Relaxation rate of a kinetically constrained spin chain

In equilibrium the sites of an infinite chain independently hold 0 or 1, with probabilities 1/3 and 2/3. Site i is redrawn at rate 1 in the surroundings 0·1, 1·1 and at rate 3 in the surroundings 0·0 (the dot is site i), and is frozen otherwise. Bound the generator's gap Δ.

All bounds are rounded outwards (lower ones down, upper ones up). The percentage width comes from the printed bounds, as does the percentage after “at least”, which is rounded down.

Minus the generator is H = Σhᵢ, where hᵢ = g(1 − average over site i), and the rate g depends on the context, which is written with a dot for that site. A site with 1 on its right is always mobile, so that string can spread to free any site, and only constants are invariant.

On 2 free sites (in parentheses) between fixed ones, the nonzero blocks of H are
0(00,01,10,11)0: [[12,−6,−6,0], [−3,5,0,−2], [−3,0,3,0], [0,−1,0,1]]/3, characteristic polynomial x(3x³ − 21x² + 31x − 9), eigenvalues 0, 0.385, 1.53, 5.08
0(00,01,10,11)1: [[8,−2,−6,0], [−1,3,0,−2], [−3,0,5,−2], [0,−1,−1,2]]/3, characteristic polynomial x(x − 1)(3x² − 15x + 14), eigenvalues 0, 1, (15 − √57)/6, (15 + √57)/6
1(00,01,11)0: [[6,−6,0], [−3,5,−2], [0,−1,1]]/3, characteristic polynomial x(3x² − 12x + 7), eigenvalues 0, (6 − √15)/3, (6 + √15)/3
1(00,01,10,11)1: [[2,−2,0,0], [−1,3,0,−2], [0,0,2,−2], [0,−1,−1,2]]/3, characteristic polynomial x(x − 1)(3x² − 6x + 2), eigenvalues 0, (3 − √3)/3, 1, (3 + √3)/3

On 3 free sites, the slowest blocks of H are
0(000,001,010,011,100,101,110,111)0: [[18,−6,−6,0,−6,0,0,0], [−3,11,0,−2,0,−6,0,0], [−3,0,5,0,0,0,−2,0], [0,−1,0,3,0,0,0,−2], [−3,0,0,0,9,−6,0,0], [0,−3,0,0,−3,8,0,−2], [0,0,−1,0,0,0,1,0], [0,0,0,−1,0,−1,0,2]]/3, characteristic polynomial x(27x⁷ − 513x⁶ + 3636x⁵ − 12348x⁴ + 21351x³ − 18453x² + 6998x − 738), eigenvalues 0, 0.164, 0.765, 1.25, 1.58, …
1(000,001,010,011,100,101,110,111)0: [[12,−6,−6,0,0,0,0,0], [−3,5,0,−2,0,0,0,0], [−3,0,5,0,0,0,−2,0], [0,−1,0,3,0,0,0,−2], [0,0,0,0,6,−6,0,0], [0,0,0,0,−3,5,0,−2], [0,0,−1,0,0,0,1,0], [0,0,0,−1,0,−1,0,2]]/3, characteristic polynomial x(27x⁷ − 351x⁶ + 1692x⁵ − 3870x⁴ + 4467x³ − 2523x² + 602x − 36), eigenvalues 0, 0.0870, 0.464, 0.777, 1.32, …

A short certificate, checked exactly, is M = 0.35{h₁,h₂} + 0.52{h₂,h₃} + 0.13{h₃,h₄} + 0.6{h₁,h₃} + 0.4{h₂,h₄} + {h₁,h₄} + ΣᵢΣ_P aᵢ(P) g(P) Pᵢ ≥ 0, where h = Σg(P) P, with one projector P for each context:
context | g | a₁, a₂, a₃, a₄ | g − Σa
0·0 | 3 | 0.24, 1.1, 1.25, 0.2 | 0.21
0·1 | 1 | 0.01, 0.42, 0.35, 0.01 | 0.21
1·1 | 1 | 0.15, 0.47, 0.15, 0.02 | 0.21
The anticommutators have total weight 1 at each distance up to 3, as in H², and farther terms commute and have products ≥ 0. So the translates of M add up to at most H² − 0.21H, and Δ ≥ 0.21.

Upper bounds. A test function Σₓe^(ikx)uₓ gives Δ ≤ f/S, its Dirichlet form over its variance, per site. Below, [w] is 1 where the string w occurs and 0 elsewhere. For u = [110] at k = π, f sums probability × rate × |change|² over one direction of each move that contributes: 0(1→0)10 4/81 × 1/3 × 1; 01(1→0)10 8/243 × 1/3 × 1; 11(1→0)11 32/243 × 1/3 × 1. S is the Fourier sum of the covariances at all distances, and both come from unrounded values. The best few distinct bounds from each length of string, with k the best multiple of π/2 or π/3 for each u:
u | mean | covariance at distance 0, 1, … | k | S | f | Δ ≤
[0] | 1/3 | 2/9 | 0 | 2/9 | 2/9 | 1
[00] | 1/9 | 8/81, 2/81 | π | 4/81 | 4/81 | 1
[10] | 2/9 | 14/81, −4/81 | π | 22/81 | 14/81 | 7/11
[100] | 2/27 | 50/729, −4/729, −4/729 | π | 50/729 | 2/27 | 27/25
[110] | 4/27 | 92/729, −16/729, −16/729 | π | 92/729 | 52/729 | 13/23
[1110] | 8/81 | 584/6561, −64/6561, −64/6561, −64/6561 | π | 712/6561 | 656/6561 | 82/89
[11110] | 16/243 | 0.0615, −256/59049, −256/59049, −256/59049, … | π | 3632/59049 | 4720/59049 | 295/227
[110011] | 16/729 | 0.0215, −0.000482, −0.000482, −0.000482, … | π/2 | 0.0236 | 0.0349 | 1.48
Optimizing u on 2, 3, 7, 9 sites (2, 4, 64, 256 parameters, 0.4 s) gives Δ ≤ 0.529, 0.344, 0.324073, 0.324069 at k = π.

Lower bounds. Let εₘ be the least nonzero level of m consecutive terms with the worst fixed boundary. Terms more than 1 apart commute, so their products are ≥ 0, and ‖h‖ ≤ 3. Squaring the block and adding its translates, as Knabe did, then gives Δ ≥ (mεₘ − 3)/(m − 1), which no length below makes positive. More flexibly, a semidefinite program makes Σᵢⱼhᵢhⱼ/(m − |i − j|) − γΣhᵢ/m + Y⊗1 − 1⊗Y ≥ 0 on the block, where Y acts on the excited states of m − 1 terms, within each class of strings that they connect. Over all translates Y cancels and only distant products are missing, so H² ≥ γH and Δ ≥ γ.
m | largest matrix | εₘ ≥ | that boundary | unknowns in Y | γ | seconds
2 | 4 | 0.3854 | 0…0 | 3 | fails (≈ −1.3) | 0.01
3 | 8 | 0.0869 | 1…0 | 21 | 0.0202 | 0.02
4 | 16 | 0.1114 | 1…0 | 112 | 0.312 | 0.03
5 | 32 | 0.1200 | 1…0 | 480 | 0.3224 | 0.1
6 | 64 | 0.1220 | 1…0 | 1984 | 0.32387 | 2
7 | 128 | 0.1224 | 1…0 | 8064 | 0.324038 | 97
8 | 256 | 0.1225 | 1…0 | – | not run | 0.1

What mattered at m = 6. Each version of that inequality is limited by a worst block state (uncertified), whose products at distance 0, 1, … add up to about the best γ, in units of its energy. With Y = 0 it has ≈0, 1, 4, 30, 45, 20% of its energy on successive terms, whereas Y forces equal shares.
version | % of its energy in the leading contexts | products by distance | γ
Y = 0 | 0·0: 61, 0·1: 24, 1·1: 15 | 2.222, −2.648, 0.171, 0.021, 0.001, ≈0 | none
no products beyond distance 1 | 1·1: 57, 0·1: 25, 0·0: 18 | 1.3510, −1.2932 | 0.0578
full | 1·1: 58, 0·1: 28, 0·0: 14 | 1.283, −1.174, 0.172, 0.040, 0.003, 0.0004 | 0.32387

So 0.324038 ≤ Δ ≤ 0.324069, a width of 0.0096% of the upper bound. The level ε₈ ≤ 0.1226, with ≈0, <1, <1, 2, 5, 34, 43, 16% of its energy on successive terms, lies at least 62% below Δ: the ends put it inside the bulk gap.